Choosing N-representability conditions beyond P, Q and G: 7 electrons in 9 orbitals of the radical [CH2]B(O)O

The radical CH₄BO₂ (SMILES [CH2]B(O)O, with its heavy atoms numbered from the left). Bond lengths in Å: C–H5 1.08. We keep 7 electrons in 9 localized ROHF/6-31G* orbitals of the doublet, and freeze the other 24. Filled in the mean field: 1 = σ(C–H5), 2 = p(O4), 3 = p(O3). Half filled: 4 = p(C). Empty: 5 = σ*(C–H5), 6 = outer σ(C–H5), 7 = outer p(O3) − p(O4), 8 = outer p(O3) + p(O4), 9 = outer hybrid(C). Outer orbitals lie beyond the valence shells.

H = Σ h_pq E_pq + ½ Σ (pq|rs)(E_pq E_rs − δ_qr E_ps), where E_pq = a_p†a_q + b_p†b_q, and a and b annihilate up and down electrons. Our bounds are for this finite model, defined by these rounded integrals, with h_pq = h_qp, (pq|rs) = (qp|rs) = (rs|pq) and all others zero. Repulsion integrals under 15 were replaced by their mean field. All energies are in millihartree.
h11 = −2554, h22 = −2257, h33 = −2312, h44 = −2133, h55 = −1636, h66 = −1172, h77 = −892, h88 = −916, h99 = −1156, h15 = −131, h16 = 212, h23 = −36, h24 = −3, h27 = −159, h28 = 103, h34 = −3, h37 = 147, h38 = 111, h39 = 15, h47 = −1, h48 = −81, h49 = 224, h56 = 99, h78 = 7, h79 = 4, h89 = 39
(11|11) = 698, (11|22) = 170, (11|33) = 200, (11|44) = 454, (11|55) = 645, (11|66) = 522, (11|77) = 176, (11|88) = 203, (11|99) = 434, (22|22) = 705, (22|33) = 234, (22|44) = 216, (22|55) = 173, (22|66) = 179, (22|77) = 440, (22|88) = 381, (22|99) = 210, (33|33) = 702, (33|44) = 222, (33|55) = 196, (33|66) = 198, (33|77) = 408, (33|88) = 411, (33|99) = 218, (44|44) = 514, (44|55) = 449, (44|66) = 386, (44|77) = 206, (44|88) = 231, (44|99) = 452, (55|55) = 649, (55|66) = 492, (55|77) = 175, (55|88) = 201, (55|99) = 426, (66|66) = 434, (66|77) = 179, (66|88) = 197, (66|99) = 368, (77|77) = 405, (77|88) = 375, (77|99) = 202, (88|88) = 359, (88|99) = 224, (99|99) = 428
(14|14) = 35, (15|15) = 156, (16|16) = 95, (19|19) = 23, (27|27) = 78, (28|28) = 54, (37|37) = 67, (38|38) = 63, (45|45) = 23, (46|46) = 18, (49|49) = 82, (56|56) = 47, (59|59) = 28, (69|69) = 21, (78|78) = 165, (89|89) = 26
(11|16) = −162, (11|24) = 15, (11|34) = 16, (11|48) = 41, (11|49) = −106, (11|89) = −70, (22|15) = 23, (22|24) = −46, (22|27) = 128, (22|28) = −103, (22|37) = −15, (22|47) = −21, (22|78) = −187, (22|79) = −33, (22|89) = 38, (33|27) = 16, (33|34) = −49, (33|37) = −118, (33|38) = −111, (33|39) = −15, (33|47) = 21, (33|49) = −15, (33|78) = 186, (33|79) = 32, (33|89) = 44, (44|15) = 98, (44|16) = −50, (44|24) = 19, (44|34) = 20, (44|48) = 31, (44|49) = −97, (44|89) = −65, (55|16) = −142, (55|24) = 15, (55|34) = 16, (55|48) = 39, (55|49) = −107, (55|89) = −68, (66|16) = −93, (66|48) = 24, (66|49) = −57, (66|89) = −49, (77|15) = 15, (77|24) = −19, (77|27) = 66, (77|28) = −48, (77|34) = −17, (77|37) = −54, (77|38) = −45, (77|89) = 38, (88|15) = 23, (88|27) = 47, (88|28) = −34, (88|34) = −16, (88|37) = −50, (88|38) = −43, (88|49) = −20, (88|89) = 30, (99|15) = 90, (99|16) = −56, (99|24) = 15, (99|34) = 16, (99|48) = 30, (99|49) = −90, (99|56) = −20, (99|89) = −60
(14|19) = −19, (14|45) = 24, (14|59) = −27, (14|69) = 20, (15|48) = 16, (15|49) = −55, (15|56) = −56, (15|89) = −23, (16|49) = 42, (16|89) = 17, (19|45) = −19, (19|59) = 22, (24|27) = −15, (24|78) = 21, (27|28) = −63, (27|78) = −43, (28|78) = 38, (34|37) = 15, (34|78) = −22, (37|38) = 63, (37|78) = −40, (38|78) = −41, (45|59) = −22, (47|78) = 16, (48|49) = −24, (49|56) = 21, (49|89) = 24, (78|79) = 30

How cheaply can we bound the energy E of the lowest doublet to within 0.3? The variational 2-RDM (two-electron reduced density matrix) lower bound, or bootstrap, is a semidefinite program. Its unknowns are the one- and two-body moments (expectation values), and it minimizes ⟨H⟩ under conditions that the true state meets. The moments that it finds, the minimizer, need not be those of any state. They can be taken real, and averaged over spin rotations and the changes of orbitals' signs that leave H unchanged. For an open shell, averaging over rotations makes the program smaller but the bound weaker. We start with the sum rules ⟨N⟩ = 7, ⟨E_pq N⟩ = 7⟨E_pq⟩ and ⟨S²⟩ = ¾, and with ⟨O†O⟩ ≥ 0 for every O that removes two electrons (the P condition), adds two (Q) or moves one (G). At each step we try further conditions, going on to larger ones, up to a limit, if none gains much. We shortlist them by their results, and from that list keep the cheapest that meets the target, or else the cheapest that gains at least two thirds as much as the best.

For orbital 1, say, n1 = E11, m1 = 2 − n1, q1 = n1 − 1, S1 is its spin, and z1, s1 and d1 project on zero, single and double occupation. A configuration lists the number of electrons in each orbital. The upper bound comes from a truncated configuration-interaction (CI) trial state, here multireference CISD (up to two electrons moved from 222100000, 022120000 or 122110000), at −10144.740. Its main configurations, with their weights rounded down, are 222100000 98.2%, 022120000 0.71%, 122110000 0.16%, 022102000 0.13%, 202100110 0.11%, 122010001 0.11%. We build several such states with the help of full CI, which is affordable here, and pick one with a small error. Full CI also guides the search, by showing how much is left to gain. Numbers are computed in floating point unless they are called proved. Proved bounds are rounded outwards. Unproved energies and gains can be off by 1 in their last digit, as we round them so that they add up. Working uses the printed numbers, an expectation value given without working uses the unrounded moments, and a 0 may be a small number rounded.

Step 1. P, Q and G give −10148.269, which leaves a gap of 3.529. We show a few of the moments, rounded, in units of 10⁻⁴. We mostly pick ones that differ a lot from the trial state's, or that a test below depends on.
moment | meaning | trial state | minimizer
q4 | excess electrons in p(C) | −18 | −30
m1m2 | holes in σ(C–H5) times holes in p(O4) | 1 | 121
m1n5 | holes in σ(C–H5) times electrons in σ*(C–H5) | 319 | 371
m1n6 | holes in σ(C–H5) times electrons in outer σ(C–H5) | 62 | 81
m2n5 | holes in p(O4) times electrons in σ*(C–H5) | 1 | 97
q4n5 | excess electrons in p(C) times electrons in σ*(C–H5) | −13 | 14
E51 | an electron from σ(C–H5) to σ*(C–H5) | −7 | −1
Against the trial state, the minimizer changes the terms of H that move no electrons by +4.20. Among the others, it saves most on moving an electron from σ(C–H5) to σ*(C–H5) (−1.42), then a pair from σ(C–H5) to outer σ(C–H5) (−0.90), then a pair from σ(C–H5) to σ*(C–H5) (−0.89).

Erdahl's T1 condition is ⟨O†O + OO†⟩ ≥ 0 for any sum O of products of three annihilators. The three-body terms cancel. T2 is like T1, but for products of a creator followed by two annihilators. The negative eigenvalues of the whole T1 matrix, over spin orbitals, add up to −560 in those units, with most weight on products of the orbitals 145 (11%), 144 (7%), 258 (7%) and 117 (5%). Those of T2 add up to −3447, led by 1†25 (5%), 1†15 (3%), 1†14 (3%) and 5†15 (3%).

To find the numbered tests, we scan thousands of simple inequalities at the minimizer, and pick a few that it breaks, favouring short ones with a large estimated gain.

(1) X = n5 + n6 − m1, the electrons in σ(C–H5), σ*(C–H5) and outer σ(C–H5) less 2, takes integer values, so X² ≥ X.
⟨X⟩ = ⟨n5 + n6 − m1⟩ = 189 + 46 − 220 = 15
⟨X²⟩ = ⟨m1 + n5 + n6 + 2 z1 + 2 d5 + 2 d6 − 2 m1n5 − 2 m1n6 + 2 n5n6⟩ = 220 + 189 + 46 + 2(102) + 2(87) + 2(18) − 2(371) − 2(81) + 2(21) = 7
⟨½X(X − 1)⟩ = ½(7) − ½(15) = −4, which is impossible. The trial state gives 4.8. Mixing in 4/8.8 ≈ 45% of the trial state would repair it, so alone it can close at most that much of the gap.

(2) An odd number of electrons in σ*(C–H5) and outer hybrid(C) leaves a net spin. With Y = 2 q4 − n5 + n9 + 1 and T = S5 + S9, Y + 2Tz is odd, so its square is at least 1, and averaging over rotations gives 3Y² + 4T² ≥ 3.
⟨Y²⟩ = ⟨5 + 4 q4 − n5 + 3 n9 − 4 s4 + 2 d5 + 2 d9 − 4 q4n5 + 4 q4n9 − 2 n5n9⟩ = 50000 + 4(−30) − 189 + 3(29) − 4(9969) + 2(87) + 2(2) − 4(14) + 4(−24) − 2(27) = 9874
⟨T²⟩ = ⟨¾ s5 + ¾ s9 + 2 S5·S9⟩ = ¾(15) + ¾(25) + 2(−9) = 12
⟨3Y² + 4T² − 3⟩ = 3(9874) + 4(12) − 30000 = −330, which is impossible. The trial state gives 133. So alone it can close at most 330/463 ≈ 71% of the gap.

T2′ extends T2 by letting each of its two squares add its own single annihilators, on any of the same orbitals, to O. Braces limit O to some orbitals. Three sets in braces give the orbitals for each of O's three factors. Doublet or quartet limits O to that spin. We can ask that a few orbitals have a positive reduced density matrix, with only the electron numbers and spins that the other orbitals can complete. Its higher moments are new unknowns, shared with any other condition on those orbitals.
A condition's cost is its number of Lagrange multipliers: one for an equation or inequality, and r(r + 1)/2 for each spin block with r rows, which makes 10044 for P, Q and G. Its least eigenvalue is that of its matrix at the current minimizer, in the moments' units, with a row for each distinct product of operators. Its gain is the rise in the bound when we add it and solve again. A density matrix has a row for each allowed state. Higher moments are chosen to make the least eigenvalue as large as possible, even where kept conditions share them.
To search for good orbitals for a type of condition, we estimate the gains of many choices, solve with up to three of the most promising, and list the best. Other candidates may just take the orbitals of a numbered test. In all we solve with 12 conditions, and list 9.
condition | cost | least eigenvalue | gain
(1) alone | 1 | – | 0.030
(2) alone | 1 | – | 0.041
density matrix of {1,4,5} | 105 | −3.4 | 1.186
density matrix of {1,5,6} | 105 | −0.75 | 0.309
density matrix of {4,5,9} | 105 | −0.72 | 0.081
doublet T1 on {4,5}{1,5,6}{1,4,6,8,9} | 820 | −30 | 0.669
quartet T1 on {1,2,3,4,5,7,8,9} | 1596 | −6.1 | 0.095
T2′ on {1,4,5,9}†{1,5}{1,4,5,9} | 1806 | −49 | 1.379
quartet T2 on {1,4,5,9}†{1,5,6,8,9}{4,5,6,8,9} | 1830 | −15 | 0.828
We keep the density matrix of {1,4,5}, and the gap falls to 2.343.

Step 2. The unit is now 10⁻⁵.
moment | meaning | trial state | minimizer
d7 | orbital 7 doubly occupied | 152 | 208
m1m2 | holes in σ(C–H5) times holes in p(O4) | 9 | 1207
m1n5 | holes in σ(C–H5) times electrons in σ*(C–H5) | 3191 | 3321
m1n7 | holes in σ(C–H5) times electrons in orbital 7 | 9 | 1016
E61E94 | electrons from σ(C–H5) to outer σ(C–H5) and from p(C) to outer hybrid(C) | −3774 | −5131

The negative eigenvalues of T1 add up to −4717, led by 117 (9%), 144 (6%), 237 (5%) and 255 (5%). Those of T2 add up to −31582, led by 1†25 (5%), 5†17 (3%), 1†15 (2%) and 1†28 (2%).

(3) The spin of orbital 8 can couple to orbital 7 only while that holds one electron, and S7·S8 is −¾ in a singlet and ¼ in a triplet. So S7·S8 ≥ −¾ s7.
⟨¾ s7 + S7·S8⟩ = ¾(179) + (−156) = −21.75, which is impossible. The trial state gives 9.

(4) An odd number of electrons in σ(C–H5) and outer σ(C–H5) leaves a net spin. With Y = m1 − 2 n5 − n6 + 1 and T = S1 + S6, Y + 2Tz is odd, so 3Y² + 4T² ≥ 3.
⟨Y²⟩ = ⟨1 + 3 m1 − n6 + 2 z1 + 8 d5 + 2 d6 − 4 m1n5 − 2 m1n6 + 4 n5n6⟩ = 100000 + 3(2106) − 447 + 2(911) + 8(739) + 2(161) − 4(3321) − 2(759) + 4(108) = 99557
⟨T²⟩ = ⟨¾ s1 + ¾ s6 + 2 S1·S6⟩ = ¾(284) + ¾(125) + 2(−98) ≈ 111
⟨3Y² + 4T² − 3⟩ = 3(99557) + 4(111) − 300000 = −885, which is impossible. The trial state gives 393.

(5) This tests the amplitude for moving a pair from σ(C–H5) to σ*(C–H5) with the T2 operators u = E21a1, v = E25a5 and w = E26a6, writing (u,v) for ⟨u†v + vu†⟩.
(u,u) = ⟨½ m2 + z1 − ½ m1m2⟩ = ½(623) + 911 − ½(1207) = 619
(v,v) = ⟨1 − ½ m2 − n5 + d5 + ½ m2n5⟩ = 100000 − ½(623) − 1803 + 739 + ½(872) = 99060.5
(w,w) = ⟨1 − ½ m2 − n6 + d6 + ½ m2n6⟩ = 100000 − ½(623) − 447 + 161 + ½(337) = 99571
(u,v) = ⟨½ E51²⟩ = ½(−16975) = −8487.5
(u,w) = ⟨½ E61²⟩ = ½(−7699) = −3849.5
(v,w) = ⟨½ E65²⟩ = ½(654) = 327
For O = 20u + 2v + w, (O,O) = 400(619) + 4(99060.5) + 99571 + 80(−8487.5) + 40(−3849.5) + 4(327) = −88259, which is impossible. The trial state gives 127534. So alone it can close at most 88259/215793 ≈ 41% of the gap.

We solve with 15 conditions, and list 10.
condition | cost | least eigenvalue | gain
(5) alone | 1 | – | 0.014
density matrix of {7,8} | 15 | −4.3 | 0.015
(3) for every choice of orbitals | 72 | – | 0.012
density matrix of {1,5,6} | 105 | −4.7 | 0.217
doublet T1 on {7,8}{2,3,8}{2,3,4,8} | 351 | −63 | 0.217
density matrix of {1,5,6,9} | 944 | −1.4 | 0.447
T2 on {1,5,6,9}†{4,5}{1,5,9} | 1200 | −70 | 0.178
quartet T1 on {2,3,4,5,6,7,8,9} | 1596 | −42 | 0.088
T2′ on {1,5,6}†{4,9}{1,4,5,6} | 1771 | −151 | 0.575
T2′ on {1,4,5,9}†{1,5}{1,4,5,9} | 1806 | −93 | 0.225
We keep the density matrix of {1,5,6,9}, and the gap falls to 1.896.

Step 3.
moment | meaning | trial state | minimizer
m1m2 | holes in σ(C–H5) times holes in p(O4) | 9 | 1138
m1n7 | holes in σ(C–H5) times electrons in orbital 7 | 9 | 1016
n7n8 | electrons in orbital 7 times electrons in orbital 8 | 238 | 391
E87² | a pair from orbital 7 to orbital 8 | 248 | 237
E91E54 | electrons from σ(C–H5) to outer hybrid(C) and from p(C) to σ*(C–H5) | −472 | 671

The negative eigenvalues of T1 add up to −4457, led by 117 (9%), 137 (7%), 237 (6%) and 144 (5%). Those of T2 add up to −29785, led by 1†25 (4%), 1†26 (2%), 5†17 (2%) and 1†28 (2%).

(6) An orbital that is empty or doubly occupied acts as a spin ½ (Anderson's pseudospin), which adding a pair flips. W = ¼[(n7 − 1)(n8 − 1) + (E78² + E87²)] is a product of the pseudospins of orbitals 7 and 8. It is ¼ or −¾ if neither is singly occupied, and otherwise 0. So W ≤ ¼(1 − s8).
⟨¼(1 − s8) − W⟩ = ⟨¼ n7 + ½ d8 − ¼ n7n8 − ½ E87²⟩ = ¼(592) + ½(120) − ¼(391) − ½(237) = −8.25, which is impossible. The trial state gives 7.2. So alone it can close at most 8.25/15.45 ≈ 53% of the gap.

(7) This tests the amplitude for moving an electron from orbital 7 to orbital 8 with the T2 operators u = E12a8 and v = E12a7.
(u,u) = ⟨m2 − ½ m1m2 + ½ m1n8 − ½ m2n8 − 2 S1·S2⟩ = 610 − ½(1138) + ½(316) − ½(577) − 2(12) = −113.5, which is already impossible
(v,v) = ⟨m2 − ½ m1m2 + ½ m1n7 − ½ m2n7 − 2 S1·S2⟩ = 610 − ½(1138) + ½(1016) − ½(845) − 2(12) = 102.5
(u,v) = ⟨½ E87m1 − ½ E87m2⟩ = ½(−192) − ½(−388) = 98
For O = 2u − v, (O,O) = 4(−113.5) + 102.5 − 4(98) = −743.5, which is impossible. The trial state gives 478.

We solve with 25 conditions, and list 12. From a long list like this one we also drop some at random, but never the best of all.
condition | cost | least eigenvalue | gain
(6) alone | 1 | – | 0.007
(7) with any coefficients | 3 | −150 | 0.008
T2 on {1}†{2}{7,8} | 13 | −76 | 0.009
doublet T1 on {2,3}{7,8}{2,3,4,7,8,9} | 528 | −60 | 0.167
density matrix of {3,4,7,8} | 944 | −2.0 | 0.243
T2′ on {1,5,6}†{4,9}{1,4,5,6} | 1771 | −133 | 0.268
quartet T2 on {1,2,3,7,8,9}†{2,4,7,8}{3,4,7,8} | 1830 | −67 | 0.223
density matrices of {2,3,7,8} and {3,4,7,8} | 1888 | −3.2 | 0.362
T1 on {1,4,5,6,8,9} | 2695 | −109 | 0.133
T1 on {2,3,8}{3,7,8}{1,4,5,6,7,8,9} | 4336 | −65 | 0.231
T2′ on {1,2,3,4,7,8,9}†{2,3}{2,7,8} | 4816 | −117 | 0.324
T2′ on {2,3,4,7,8,9}†{3,7,8}{2,3,4,7,8} | 11076 | −265 | 0.499
We keep the density matrices of {2,3,7,8} and {3,4,7,8}, and the gap falls to 1.534.

Step 4. The unit is now 10⁻⁴.
moment | meaning | trial state | minimizer
m1m2 | holes in σ(C–H5) times holes in p(O4) | 1 | 107
m1n7 | holes in σ(C–H5) times electrons in orbital 7 | 1 | 84
m2n5 | holes in p(O4) times electrons in σ*(C–H5) | 1 | 69
E51E84 | electrons from σ(C–H5) to σ*(C–H5) and from p(C) to orbital 8 | −134 | −298
E91E54 | electrons from σ(C–H5) to outer hybrid(C) and from p(C) to σ*(C–H5) | −47 | 65
Against the trial state, the minimizer changes the terms of H that move no electrons by +2.74. Among the others, it saves most on moving two electrons from σ(C–H5) and p(C) to σ*(C–H5) and outer hybrid(C) (−0.70), then two electrons from σ(C–H5) and p(C) to σ*(C–H5) and orbital 8 (−0.52), then two electrons from σ(C–H5) and p(C) to outer σ(C–H5) and outer hybrid(C) (−0.48).

The negative eigenvalues of T2 add up to −2182, led by 1†25 (6%), 5†17 (3%), 2†11 (2%) and 1†28 (2%).

We solve with 5 conditions, and list 4.
condition | cost | least eigenvalue | gain
density matrix of {1,4,5,9} | 944 | −0.18 | 0.430
T2′ on {2,3,4,7,8,9}†{3,7,8}{2,3,4,7,8} | 11076 | −6.5 | 0.151
T2 on {1,4,5,6,8,9}†{1,4,5,6}{1,4,6,9} | 11421 | −15 | 0.509
T2′ on {1,2,4,5,6,7,8,9}†{2,4}{2,4,5,7,8} | 12036 | −9.3 | 0.127
We keep the density matrix of {1,4,5,9}, and the gap falls to 1.104.

Step 5. The unit is now 10⁻⁵.
moment | meaning | trial state | minimizer
d6 | outer σ(C–H5) doubly occupied | 135 | 156
m1m2 | holes in σ(C–H5) times holes in p(O4) | 9 | 1108
m1n7 | holes in σ(C–H5) times electrons in orbital 7 | 9 | 903
S4·S6 | spin correlation of p(C) and outer σ(C–H5) | 1 | 47
E51E84 | electrons from σ(C–H5) to σ*(C–H5) and from p(C) to orbital 8 | −1342 | −2903

The negative eigenvalues of T1 add up to −3194, led by 117 (10%), 248 (7%), 247 (6%) and 258 (6%). Those of T2 add up to −20319, led by 1†25 (6%), 5†17 (4%), 1†26 (3%) and 2†11 (3%).

(8) W = S1·S6 − 3 S4·S6 vanishes unless outer σ(C–H5) has an unpaired electron. If only orbital 1 has one too, W ≥ −¾, and if only 4 has, W ≥ −¾. If both have, W is −½ in the quartet and ½ ± ½√13 in the doublets. So, rounding down, W ≥ −(11/8) s6.
⟨(11/8) s6 + S1·S6 − 3 S4·S6⟩ = (11/8)(102) + (−57) − 3(47) ≈ −58, which is impossible. The trial state gives 54. So alone it can close at most 58/112 ≈ 52% of the gap.

We solve with 11 conditions, and list 10.
condition | cost | least eigenvalue | gain
(8) alone | 1 | – | 0.004
density matrix of {1,4,6} | 105 | −3.1 | 0.014
density matrices of {2,3,4}, {2,4,6}, {2,4,9} and {4,5,6} | 420 | −6.2 | 0.074
density matrix of {1,4,6,9} | 944 | −1.6 | 0.187
T2 on {1,2,4,5,8,9}†{2}{1,4,5,6} | 1476 | −155 | 0.038
quartet T2 on {1,2,3,4}†{2,4,5,6,7,8}{3,4,5,6,7,8} | 3570 | −67 | 0.062
T1 on {1,2,4,5,6,7,8,9} | 15792 | −209 | 0.173
quartet T2 on {1,2,3,4,5,6,7,8} | 25200 | −145 | 0.172
all of T1 | 32490 | −210 | 0.293
T2 on {1,2,4,5,6,7,8}†{1,2,4,5,6,7}{1,2,4,5,6,7,8} | 67494 | −254 | 0.315
We keep all of T1, and the gap falls to 0.811.

Step 6. The unit is now 10⁻⁴.
moment | meaning | trial state | minimizer
m1m2 | holes in σ(C–H5) times holes in p(O4) | 1 | 58
m1n7 | holes in σ(C–H5) times electrons in orbital 7 | 1 | 51
S4·S6 | spin correlation of p(C) and outer σ(C–H5) | 0 | 3
E45E64 | electrons from σ*(C–H5) to p(C) and from p(C) to outer σ(C–H5) | 7 | 31
E51E84 | electrons from σ(C–H5) to σ*(C–H5) and from p(C) to orbital 8 | −134 | −268

The negative eigenvalues of T2 add up to −456, led by 6†46 (3%), 6†16 (3%), 5†45 (3%) and 6†45 (2%).

(9) This tests the amplitude for moving an electron from σ*(C–H5) to outer σ(C–H5) with the T2 operators u = E64a6, v = n6a4, w = E56a4 and x = E65a4.
(u,u) = ⟨n6 − d6 − 2 S4·S6⟩ = 18
(v,v) = ⟨n6 + 2 d6⟩ = 69
(w,w) = ⟨½ n5 + ½ n6 − ½ q4n5 + ½ q4n6 − ½ n5n6 − 2 S5·S6⟩ = 115
(x,x) = ⟨½ n5 + ½ n6 + ½ q4n5 − ½ q4n6 − ½ n5n6 − 2 S5·S6⟩ = 102
(u,v) = ⟨−½ n6 − d6⟩ = −35
(u,w) = ⟨−½ E65 − ½ E65n6 − ½ E45E64⟩ = −2
(u,x) = ⟨−½ E65n6 + ½ E45E64⟩ = 18
(v,w) = ⟨½ E65 + E65n6 − ½ E65q4⟩ = −18
(v,x) = ⟨½ E65 + E65n6 + ½ E65q4⟩ = −14
(w,x) = ⟨E65²⟩ = 65
For O = 4u + 2v + w − x, (O,O) = 16(18) + 4(69) + 115 + 102 + 16(−35) + 8(−2) − 8(18) + 4(−18) − 4(−14) − 2(65) = −85, which is impossible. The trial state gives 182. So alone it can close at most 85/267 ≈ 32% of the gap.

We solve with 6 conditions, and list 5.
condition | cost | least eigenvalue | gain
(9) alone | 1 | – | 0.006
T2 on {4,5,6} | 423 | −3.4 | 0.007
density matrix of {1,2,7,8} | 944 | −0.18 | 0.062
quartet T2 on {1,4,5,6,9}†{1,3,4,5,6,7,8,9}{2,3,4,5,6,7,8,9} | 16290 | −5.0 | 0.100
T2′ on {1,2,3,4,5,6,9}†{1,4,6}{1,2,3,5} | 18403 | −12 | 0.135
We keep quartet T2 on {1,4,5,6,9}†{1,3,4,5,6,7,8,9}{2,3,4,5,6,7,8,9}, and the gap falls to 0.711.

Step 7.
moment | meaning | trial state | minimizer
m1m2 | holes in σ(C–H5) times holes in p(O4) | 1 | 57
m1n7 | holes in σ(C–H5) times electrons in orbital 7 | 1 | 49
m1n8 | holes in σ(C–H5) times electrons in orbital 8 | 2 | 36
E61² | a pair from σ(C–H5) to outer σ(C–H5) | −727 | −753
E51E84 | electrons from σ(C–H5) to σ*(C–H5) and from p(C) to orbital 8 | −134 | −251
Against the trial state, the minimizer changes the terms of H that move no electrons by +1.51. Among the others, it saves most on moving two electrons from σ(C–H5) and p(C) to σ*(C–H5) and orbital 8 (−0.37), then a pair from σ(C–H5) to outer σ(C–H5) (−0.25), then two electrons from σ(C–H5) and p(C) to outer σ(C–H5) and outer hybrid(C) (−0.21).

The whole T1 matrix has hardly any negative part. The negative eigenvalues of T2 add up to −288, led by 6†16 (3%), 1†15 (3%), 7†27 (2%) and 8†78 (2%).

condition | cost | least eigenvalue | gain
quartet T1 | 3570 | 0 | 0.000
T2′ on {2,3,4,5,6,7}†{2,3,6}{2,3,4,6,7,8} | 18204 | −2.5 | 0.038
T2′ on {1,2,3,4,5,6,9}†{1,4,6}{1,2,3,5} | 18403 | −8.4 | 0.084
We keep T2′ on {1,2,3,4,5,6,9}†{1,4,6}{1,2,3,5}, and the gap falls to 0.627.

Step 8.
moment | meaning | trial state | minimizer
m1m2 | holes in σ(C–H5) times holes in p(O4) | 1 | 56
m1n7 | holes in σ(C–H5) times electrons in orbital 7 | 1 | 40
m2n5 | holes in p(O4) times electrons in σ*(C–H5) | 1 | 41
E51E84 | electrons from σ(C–H5) to σ*(C–H5) and from p(C) to orbital 8 | −134 | −260
E61E94 | electrons from σ(C–H5) to outer σ(C–H5) and from p(C) to outer hybrid(C) | −377 | −398

The negative eigenvalues of T2 add up to −176, led by 6†46 (4%), 1†15 (3%), 5†15 (3%) and 7†27 (3%).

condition | cost | least eigenvalue | gain
T2′ on {2,3,4,5,6,7}†{2,3,6}{2,3,4,6,7,8} | 18204 | −2.0 | 0.004
T2 on {1,4,5,6,7,8,9}†{1,4,5,6,7}{1,5,6,8,9} | 50239 | −4.6 | 0.136
T2′ on {1,4,5,6,8,9}†{1,2,4,5,9}{1,2,5,6,7,8,9} | 69295 | −6.5 | 0.260
The last addition has cut the gain of T2′ on {2,3,4,5,6,7}†{2,3,6}{2,3,4,6,7,8} from 0.038 to 0.004. We keep T2′ on {1,4,5,6,8,9}†{1,2,4,5,9}{1,2,5,6,7,8,9}, and the gap falls to 0.367.

We stop here, at our limit of eight steps.

These eight additions cost 140359, and fall short of the target. Leaving out each addition in turn would lose 0.000, 0.010, 0.053, 0.022, 0.110, 0.001, 0.051 and 0.260. For comparison, P, Q and G would leave 2.104 with all of T1 at a cost of 32490, or 0.165 with all of T2′ at a cost of 332028.

For the member of the multiplet with Sz = S, which S₊ annihilates, instead of the average over rotations, P, Q and G alone would cost 29151 and leave an energy gap of 1.214.

For the conditions that we kept, the Lagrange multipliers write H as a constant plus terms with nonnegative expectation values (a sum-of-squares certificate, too long to print). Rounding them and the trial state, checking in exact arithmetic and rounding the result outwards proves −10145.108 ≤ E ≤ −10144.739.
Evaluating the certificate in the trial state shows where the remaining gap is, rounded so as to add up: 0.030 in P, 0.070 in G, 0.004 in the density matrix of {1,5,6,9}, 0.037 in the density matrices of {2,3,7,8} and {3,4,7,8}, 0.003 in the density matrix of {1,4,5,9}, 0.067 in all of T1, 0.002 in quartet T2 on {1,4,5,6,9}†{1,3,4,5,6,7,8,9}{2,3,4,5,6,7,8,9}, 0.021 in T2′ on {1,2,3,4,5,6,9}†{1,4,6}{1,2,3,5} and 0.133 in T2′ on {1,4,5,6,8,9}†{1,2,4,5,9}{1,2,5,6,7,8,9}. The other conditions have under 0.001 each. Full CI gives −10144.872, so 0.132 of the gap is the trial state's own error.